A one-dimensional cluster A₄B₂ with contact forces

The real line holds four bosons A of mass 1 and two bosons B of mass 5. H = Σpᵢ²/2mᵢ + Σgᵢⱼδ(xᵢ − xⱼ) over 15 pairs (ħ = 1), where g(AA) = −1, g(AB) = −1 and g(BB) = −4. Is A₄B₂ stable, and where is the bottom E of its spectrum?

Decimal bounds, including those on the margin of stability, are rounded outwards (lower ones down, upper ones up). Percentages come from the printed bounds.

A pair of reduced mass μ has the cusp exp(−κ|x|), with κ = −μg: κ(AA) = 1 × 1/2 = 1/2, κ(AB) = 1 × 5/6 = 5/6 and κ(BB) = 4 × 5/2 = 10. So A₂ is bound at −½ × 1/2 × 1 = −1/4, AB is bound at −½ × 5/6 × 1 = −5/12 and B₂ is bound at −½ × 10 × 4 = −20.

Hall–Post: the internal kinetic energy is the sum of the pairs' relative ones with weights (mᵢ + mⱼ)/14, and each weight divides that pair's energy. That gives E ≥ −6 × (1/4)/(1/7) − 8 × (5/12)/(3/7) − 20/(5/7) = −833/18 ≥ −46.2778.

Barta: E is at least the least Hψ/ψ of any positive ψ. The product ψ of the 15 cusps cancels every δ, and decays in each gap at the rate a = Σκ of the pairs spanning it. With vᵢ = −∂ᵢ ln ψ/mᵢ, the nine orderings up to reflection have
ordering | a | v | Hψ/ψ = −Σ½mv² | probability
AAAABB | 19/6, 16/3, 13/2, 20/3, 40/3 | −19/6, −13/6, −7/6, −1/6, −4/3, 8/3 | −545/18 | 0.1763
AAABAB | 19/6, 16/3, 13/2, 89/6, 40/3 | −19/6, −13/6, −7/6, −5/3, 3/2, 8/3 | −305/9 | 0.0793
AAABBA | 19/6, 16/3, 13/2, 89/6, 19/6 | −19/6, −13/6, −7/6, −5/3, 7/3, 19/6 | −605/18 | 0.3337
AABAAB | 19/6, 16/3, 46/3, 89/6, 40/3 | −19/6, −13/6, −2, 1/2, 3/2, 8/3 | −655/18 | 0.0336
AABABA | 19/6, 16/3, 46/3, 89/6, 19/6 | −19/6, −13/6, −2, 1/2, 7/3, 19/6 | −325/9 | 0.1415
AABBAA | 19/6, 16/3, 46/3, 16/3, 19/6 | −19/6, −13/6, −2, 2, 13/6, 19/6 | −625/18 | 0.1967
ABAAAB | 19/6, 89/6, 46/3, 89/6, 40/3 | −19/6, −7/3, −1/2, 1/2, 3/2, 8/3 | −340/9 | 0.0121
ABAABA | 19/6, 89/6, 46/3, 89/6, 19/6 | −19/6, −7/3, −1/2, 1/2, 7/3, 19/6 | −75/2 | 0.0254
BAAAAB | 40/3, 89/6, 46/3, 89/6, 40/3 | −8/3, −3/2, −1/2, 1/2, 3/2, 8/3 | −685/18 | 0.0014
The least value, in BAAAAB, proves E ≥ −685/18 ≥ −38.0556. The probabilities go as 1/Πa, halved for AABBAA, ABAABA and BAAAAB with no separate mirror image, and averaging with their unrounded values gives E ≤ −33.8664.

The v need not be a gradient. Squaring ∂ᵢ + mᵢvᵢ proves E ≥ −max Σ½mv² whenever the separation speeds of two neighbours, before and after their exchange, add up to at least −2g: 2 for AA, 2 for AB and 8 for BB. The optimum rounds to this, with v reversed and negated in mirror images.
ordering | v | Σ½mv²
AAAABB | −3.53, −2.53, −1.53, −0.53, −1.19, 2.81 | 34.0223
AAABAB | −3.41, −2.41, −1.41, −1.49, 1.17, 2.69 | 34.0371
AAABBA | −3.31, −2.31, −1.31, −1.6, 2.4, 2.88 | 33.95135
AABAAB | −3.28, −2.28, −1.81, 0.27, 1.27, 2.61 | 34.0418
AABABA | −3.18, −2.18, −1.89, 0.4, 2.3, 2.96 | 34.04845
AABBAA | −3.1, −2.1, −2, 2, 2.1, 3.1 | 34.02
ABAAAB | −3.14, −2.15, −0.62, 0.38, 1.38, 2.55 | 33.9589
ABAABA | −3.04, −2.21, −0.5, 0.5, 2.21, 3.04 | 33.9121
BAAAAB | −2.51, −1.5, −0.5, 0.5, 1.5, 2.51 | 34.0005
In AAABBA, for instance, AA has 2 × 1 = 2, AB has −0.29 + 2.29 = 2 with AABABA, BB has 2 × 4 = 8 and BA has 0.48 + 1.52 = 2 with AAABAB. Hence E ≥ −34.04845.

For an upper bound, let the rate in a gap depend freely on the two groups that it separates: a = 3.2 for A–A₃B₂, 13.6 for B–A₄B, 5.4 for A₂–A₂B₂, 14.8 for AB–A₃B, 7.4 for B₂–A₄, 6.8 for A₃–AB₂ and 15.2 for A₂B–A₂B.
ordering | probability, rounded to sum to 1 | v | Σ½mv² | contacts Σga
AAAABB | 0.1571 | −3.2, −2.2, −1.4, −0.6, −1.24, 2.72 | 31.04 | −3.2 − 5.4 − 6.8 − 7.4 − 54.4 = −77.2
AAABAB | 0.0785 | −3.2, −2.2, −1.4, −1.6, 1.2, 2.72 | 34.14 | −3.2 − 5.4 − 6.8 − 14.8 − 13.6 = −43.8
AAABBA | 0.3338 | −3.2, −2.2, −1.4, −1.6, 2.32, 3.2 | 33.50 | −3.2 − 5.4 − 6.8 − 59.2 − 3.2 = −77.8
AABAAB | 0.0351 | −3.2, −2.2, −1.96, 0.4, 1.2, 2.72 | 36.44 | −3.2 − 5.4 − 15.2 − 14.8 − 13.6 = −52.2
AABABA | 0.1493 | −3.2, −2.2, −1.96, 0.4, 2.32, 3.2 | 35.80 | −3.2 − 5.4 − 15.2 − 14.8 − 3.2 = −41.8
AABBAA | 0.2046 | −3.2, −2.2, −1.96, 1.96, 2.2, 3.2 | 34.29 | −3.2 − 5.4 − 60.8 − 5.4 − 3.2 = −78
ABAAAB | 0.0128 | −3.2, −2.32, −0.4, 0.4, 1.2, 2.72 | 37.95 | −3.2 − 14.8 − 15.2 − 14.8 − 13.6 = −61.6
ABAABA | 0.0273 | −3.2, −2.32, −0.4, 0.4, 2.32, 3.2 | 37.31 | −3.2 − 14.8 − 15.2 − 14.8 − 3.2 = −51.2
BAAAAB | 0.0015 | −2.72, −1.2, −0.4, 0.4, 1.2, 2.72 | 38.59 | −13.6 − 14.8 − 15.2 − 14.8 − 13.6 = −72
The unrounded entries give E ≤ −33.9219, and sums of 3, 8 and 24 such functions, which lack in–out correlation between identical particles, give −33.9306, −33.9375 and −33.9419 (1.1 s).

Against E ≤ −33.9419, relative gaps are 36% for Hall–Post, 12% for Barta and 0.17% for the unrounded v, whose bound is −33.9995 (30 ms). Uncertified, the optimum's multipliers (and the trial state) give probability 0.338 (0.334) to AAABBA, 0.219 (0.208) to AABBAA and 0.158 (0.151) to AABABA, the trial state's three likeliest orderings, while ⟨δ⟩ is 1.56 (1.54) for AA, 2.23 (2.24) for AB and 10.21 (10.20) for BB.

The same bound on the fragments gives thresholds of at least −28.4295 for A + A₃B₂, at least −24.6514 for A₂ + A₂B₂, at least −22.6723 for A₃ + AB₂, −45/2 for B₂ + A₄, at least −6.3615 for B + A₄B, at least −3.7648 for AB + A₃B and at least −2.8994 for A₂B + A₂B. So A₄B₂ is stable, by at least 5.5124, or about 16% of |E|.